Free energy of the hard-core lattice gas on the triakis triangular lattice

The infinite triakis triangular lattice has sites A, B and C in each cell (x,y). The bonds are A–B, A–B(−1,0), A–B(0,−1), B–B(1,0), B–B(0,1), B–B(1,−1), B–C, B–C(−1,0), B–C(0,−1) and their translates, where a bare letter means cell 0. Each site holds n = 0 or 1 particles. The Boltzmann weight has a factor (1 − nᵢnⱼ) for each bond and (2/3)^nᵢ for each site. Z sums these weights on a box of N sites with free boundaries. Bound p = lim (ln Z)/N, which is −βf per site.

Bounds are rounded outwards (lower ones down, upper ones up). Gaps and percentages come from the printed numbers.

Give the states 0, 1 independent probabilities (3/5, 2/5) on A and C; (1, 0) on B, which breaks no exclusion. By Gibbs–Bogoliubov, p is at least any state's entropy plus its mean log weight, here 0.4487 + (4/15) ln(2/3), so p ≥ 0.3405.

Order the sites by y, then x, then letter, and write the weight as a product of one factor W per site, which depends on that site and on a few earlier ones, its shield. Summing over the last site turns its W into a number R(shield), and so on backwards, so each site multiplies Z by between min R and max R. Moving a positive factor from some sites in one W to their translates in another leaves p unchanged, and can make R more even. Each site is numbered 0, and its shield 1, 2, … is the first k of its list, but always includes those before the semicolon, with which it interacts.
A: B(−1,0), B(0,−1); B(1,−1), C(−1,0), C(0,−1), B(2,−1), C(1,−1), B(3,−1), B(−2,0), C(2,−1), C(−2,0), B(4,−1)
B: A, C(−1,0), B(−1,0), B(1,−1), C(0,−1), B(0,−1); B(2,−1), C(1,−1), B(3,−1), B(−2,0), C(2,−1), C(−2,0)
C: B; B(2,−1), B(1,−1), C(1,−1), B(3,−1), B(−1,0), C(2,−1), C(−1,0), B(4,−1), B(−2,0), C(3,−1), C(−2,0)
States that break an exclusion within the shield cannot occur, and are left out.

With nothing moved, only the sites that interact with site 0 matter.
A: With the exclusion already obeyed on 1–2, W = (1 − n₀n₁)(1 − n₀n₂) · (2/3)^n₀, so R(00) = 1 + 2/3 = 5/3, R(01) = R(10) = 1.
B: With the exclusion already obeyed on 1–3, 2–3, 4–5, 1–6, 3–6, 4–6 and 5–6, W = (1 − n₀n₁)(1 − n₀n₂)(1 − n₀n₃)(1 − n₀n₄)(1 − n₀n₅)(1 − n₀n₆) · (2/3)^n₀, so R(000000) = 1 + 2/3 = 5/3, and otherwise R = 1.
C: W = (1 − n₀n₁) · (2/3)^n₀, so R(0) = 1 + 2/3 = 5/3, R(1) = 1.
Hence 1 × 1 × 1 ≤ e^(3p) ≤ 5/3 × 5/3 × 5/3, and 0.000 ≤ p ≤ 0.511.

At k = 1, move factors from 1 of A to 0 of B; 2 of A to 0 of B; 6 of B to 0 of B and 1 of C to 0 of B.
A: With the exclusion already obeyed on 1–2, W = (1 − n₀n₁)(1 − n₀n₂) · (2/3)^n₀ · (5/3)^(n₁ + n₂), and R = 1 + 2/3 = 5/3 always.
B: With the exclusion already obeyed on 1–3, 2–3, 4–5, 1–6, 3–6, 4–6 and 5–6, W = (1 − n₀n₁)(1 − n₀n₂)(1 − n₀n₃)(1 − n₀n₄)(1 − n₀n₅)(1 − n₀n₆) · (2/3)^n₀ · (3/5)^(3n₀) · (8/9)^(n₀ − n₆), so R(000000) = 1 + 16/125 = 141/125, R(000001) = R(010001) = 9/8, and otherwise R = 1.
C: W = (1 − n₀n₁) · (2/3)^n₀ · (5/3)^n₁, and R = 1 + 2/3 = 5/3 always.
Hence 5/3 × 1 × 5/3 ≤ e^(3p) ≤ 5/3 × 141/125 × 5/3, and 0.340 ≤ p ≤ 0.381.

Next, arbitrary moved factors are optimized for each side separately, the lower one by a local search. The upper bound is then the Markov entropy decomposition, which replaces the entropy per site by that of a site given its shield. Gaps are relative to Δ ≈ 0.350, the midpoint of the best bounds.
k | shield states | p ≥ | p ≤ | gap/Δ | time
1 | 22 | 0.340 | 0.364 | 6.9% | 0.1 s
2 | 24 | 0.340 | 0.364 | 6.9% | 0.1 s
3 | 27 | 0.340 | 0.364 | 6.9% | 0.1 s
4 | 32 | 0.3462 | 0.3558 | 2.7% | 0.2 s
6 | 55 | 0.34979 | 0.35020 | 0.12% | 0.2 s
8 | 124 | 0.349932 | 0.349963 | 0.0089% | 0.3 s
10 | 350 | 0.349932 | 0.349962 | 0.0086% | 0.5 s
12 | 757 | 0.34995040 | 0.34995119 | 0.00023% | 1 s

Adding C(−1,0) for A and C(1,−1) for C at k = 4 divides the gap by 2.5, while adding B(2,−1) for C at k = 2 doesn't change it to the digits shown. The table's lower bounds first beat the product state's at k = 4. The Bethe approximation, 0.3510, lies 0.30% of Δ above the best upper bound. At k = 10, the upper bound is 0.511 with nothing moved, 0.3638 with one-site factors, 0.35264 with pairs, 0.350001 with triples and 0.349962 with four-site factors, as with all factors.

The local distribution that attains the k = 12 upper bound has, uncertified, ⟨nᵢ⟩ = 0.255, against 0.267 in the product state. With the weight (2/3)^(nᵢ) changed to w^(nᵢ), w = 1000/1503 gives p ≤ 0.34944268 and w = 167/250 gives p ≤ 0.35046034. As p is convex in ln w, with slope ⟨nᵢ⟩, chords to p ≥ 0.34995040 prove 0.2541 ≤ ⟨nᵢ⟩ ≤ 0.2553, averaged over sites. For the entropy s = p − ⟨nᵢ⟩ ln(2/3) that means 0.45297 ≤ s ≤ 0.45347, out of ln 2 = 0.693.